Choosing moments to bound the energy of a seven-site cluster with six bonds in the attractive Hubbard model

The seven sites have one orbital each, and the six bonds are 1–2–3–4, 2–6, 2–7 and 3–5. The Hamiltonian is H = −t Σ hᵢⱼ + U Σ nᵢ↑nᵢ↓, where hᵢⱼ = Σσ (c†ᵢσ cⱼσ + h.c.) hops along a bond. Here t = 1 and U = −4, so energies are in units of t.

E₀ is the lowest energy of this finite lattice model with four electrons. Which of 10 families of constraints raise a lower bound on it most?

Bounds are rounded outwards (lower ones down, upper ones up). Unless stated otherwise, gaps and percentages come from the printed numbers.

The one-electron levels are ±2.175, ±1.126 and 0 (three times), so four free electrons close a shell below a gap of 1.126, at a total of −6.60. With the interaction, the best determinant found gives E₀ ≤ −10.47620, and a Lanczos vector of spin 0 over 441 determinants gives E₀ ≤ −11.09490. Their difference, 0.61870, serves as the correlation energy.

A ground state makes the matrix ⟨A†B⟩ positive semidefinite for A, B in any list of operators, and has ⟨A†(Σnᵢ − 4)⟩ = 0, so the least ⟨H⟩ under these conditions is a lower bound. The first list has 1, cᵢσ, nᵢ, nᵢ↑nᵢ↓, cᵢ↑cᵢ↓, the spins Sᵢ and their adjoints. Averaging over spin rotations and the 12 permutations of the sites that preserve H leaves 62 unknown moments, and the bound is −14.60273, which up to rounding is the free value plus U for two pairs. No state has the optimal moments found. They make site 2 empty, single and double with probabilities p₀ = 0.500, p₁ = 0.000 and p₂ = 0.500, for which Cauchy–Schwarz limits √(⟨h₁₂⟩² + ⟨h₂₃⟩² + ⟨h₂₆⟩² + ⟨h₂₇⟩²) to √(8p₁)(√p₀ + √p₂) = 0.00, yet they have √(1.101² + 0.606² + 1.101² + 1.101²) = 2.00.

At site 3 the equations of motion are
  [c₃↑, H] = −c₂↑ − c₄↑ − c₅↑ − 4n₃↓c₃↑,
  [n₃↓c₃↑, H] = −4n₃↓c₃↑ − (n₃↓c₂↑ − S⁻₃c₂↓ + c†₂↓c₃↑c₃↓) − (n₃↓c₄↑ − S⁻₃c₄↓ + c†₄↓c₃↑c₃↓) − (n₃↓c₅↑ − S⁻₃c₅↓ + c†₅↓c₃↑c₃↓).
They suggest some of these 10 candidates, each taken together with adjoints, spin-rotated images and i ↔ j:
- Hubbard operators: nᵢ↓cᵢ↑ on the 7 sites
- bond hops: c†ᵢσ cⱼσ′ on the 6 bonds
- charge-dressed electrons: nᵢcⱼ↑ on the 6 bonds
- pair-dressed holes: c†ⱼ↓cᵢ↑cᵢ↓ on the 6 bonds
- electron triples: cᵢ↑cᵢ↓cⱼ↑ on the 6 bonds
- exchange operators: Sᵢ·Sⱼ on the 6 bonds
- distant spin dressings: Sᶻᵢcₖ↑ + S⁻ᵢcₖ↓ on the 9 pairs i, k two bonds apart
- distant pair dressings: c†ₖ↓cᵢ↑cᵢ↓ on the 9 pairs i, k two bonds apart
- three-site operators: the spin-½ parts of c†cc, one factor per site, on the 9 connected triples
- three-site density matrices: ρ ⪰ 0 on the 9 connected triples

Each round tries every candidate left. The table gives the share of the remaining gap that it closes, and the best is kept. A row ends when its family is kept. We stop after six rounds. Figures for sets whose bounds aren't printed use unrounded values.

candidate | round 1 | round 2 | round 3 | round 4 | round 5 | round 6
Hubbard operators | 93%
bond hops | 87% | 3% | 1% | 0.4% | 8% | 10%
charge-dressed electrons | 0% | 47%
pair-dressed holes | 0% | 24% | 60%
electron triples | 0% | 0% | 0.4% | 19% | 9% | 7%
exchange operators | 0% | 0% | 0% | 0% | 3% | 0%
distant spin dressings | 26% | 11% | 18% | 24% | 29% | 34%
distant pair dressings | 0% | 10% | 29% | 69% | 47% | 56%
three-site operators | 13% | 21% | 46% | 68% | 63%
three-site density matrices | 87% | 29% | 52% | 75%

round | added | moments | largest block | seconds for the kept set | E₀ ≥ | gap/correlation energy
1 | Hubbard operators | 84 | 10 | 0.03 | −11.32514 | 37%
2 | charge-dressed electrons | 132 | 18 | 0.04 | −11.21630 | 20%
3 | pair-dressed holes | 190 | 26 | 0.06 | −11.14291 | 7.8%
4 | three-site density matrices | 336 | 26 | 0.2 | −11.10672 | 1.9%
5 | three-site operators | 563 | 56 | 0.5 | −11.09932 | 0.71%
6 | distant pair dressings | 672 | 66 | 0.9 | −11.09686 | 0.32%

The charge-dressed electrons work together with the Hubbard operators: they raise the bound by under 0.001 in round 1, but by 0.10884 in round 2. Once the Hubbard operators are in, the gain from bond hops falls from 3.057 to 0.008. Leaving one family out of the final set multiplies its gap by 79 (Hubbard operators), 4.5 (charge-dressed electrons), 4.9 (pair-dressed holes), 2.5 (three-site density matrices), 3.2 (three-site operators) and 2.3 (distant pair dressings).

Here are some uncertified moments of the optima found, beside the symmetry-averaged trial state's. Spin correlations are left out where the energy needn't fix them yet.

moment | round 1 | round 2 | round 6 | trial state
⟨n₁⟩ | 0.324 | 0.273 | 0.242 | 0.241
⟨n₂⟩ | 1.131 | 1.187 | 1.268 | 1.270
⟨n₃⟩ | 0.991 | 1.079 | 1.141 | 1.143
⟨n₄⟩ | 0.453 | 0.459 | 0.433 | 0.433
⟨n₁↑n₁↓⟩ | 0.121 | 0.092 | 0.070 | 0.070
⟨n₂↑n₂↓⟩ | 0.431 | 0.460 | 0.501 | 0.502
⟨n₃↑n₃↓⟩ | 0.381 | 0.423 | 0.456 | 0.457
⟨n₄↑n₄↓⟩ | 0.181 | 0.178 | 0.158 | 0.158
⟨h₁₂⟩ | 0.842 | 0.837 | 0.875 | 0.876
⟨h₂₃⟩ | 0.754 | 0.721 | 0.510 | 0.505
⟨h₃₄⟩ | 0.947 | 0.966 | 1.012 | 1.013
⟨S₁·S₂⟩ | – | – | −0.057 | −0.057
⟨S₂·S₃⟩ | – | – | −0.024 | −0.024
⟨S₃·S₄⟩ | – | – | −0.071 | −0.071

The mean occupations per one-electron orbital, each rounded on its own, are:

level | round 1 | round 2 | round 6 | trial state
−2.175 | 1.833 | 1.835 | 1.802 | 1.801
−1.126 | 1.292 | 1.406 | 1.542 | 1.546
0.000 | 0.235 | 0.165 | 0.120 | 0.119
1.126 | 0.100 | 0.159 | 0.139 | 0.139
2.175 | 0.072 | 0.106 | 0.157 | 0.158

With the multipliers checked in interval arithmetic, the families kept give −11.09686 ≤ E₀ ≤ −11.09490. For other values of U, here is the bracket with the first list and Hubbard operators, and the share of it that one more family closes.

U | −8 | −2 | 1 | 2 | 4 | 8 | 16
E₀ ≤ | −17.789 | −8.448 | −5.989 | −5.538 | −4.961 | −4.419 | −4.042
E₀ ≥ | −18.084 | −8.534 | −6.006 | −5.595 | −5.141 | −4.911 | −4.798
bond hops | 2% | 2% | 0% | 4% | 24% | 38% | 31%
charge-dressed electrons | 48% | 51% | 62% | 67% | 76% | 84% | 82%
pair-dressed holes | 25% | 25% | 33% | 35% | 36% | 27% | 9%
electron triples | 0% | 0% | 0% | 0% | 0% | 0% | 0%
exchange operators | 0% | 0% | 0% | 0% | 0% | 0% | 0%
distant spin dressings | 6% | 24% | 38% | 37% | 29% | 19% | 9%
distant pair dressings | 7% | 16% | 4% | 2% | 1% | 2% | 1%
three-site operators | 14% | 33% | 57% | 60% | 53% | 44% | 35%
three-site density matrices | 28% | 34% | 55% | 63% | 71% | 80% | 76%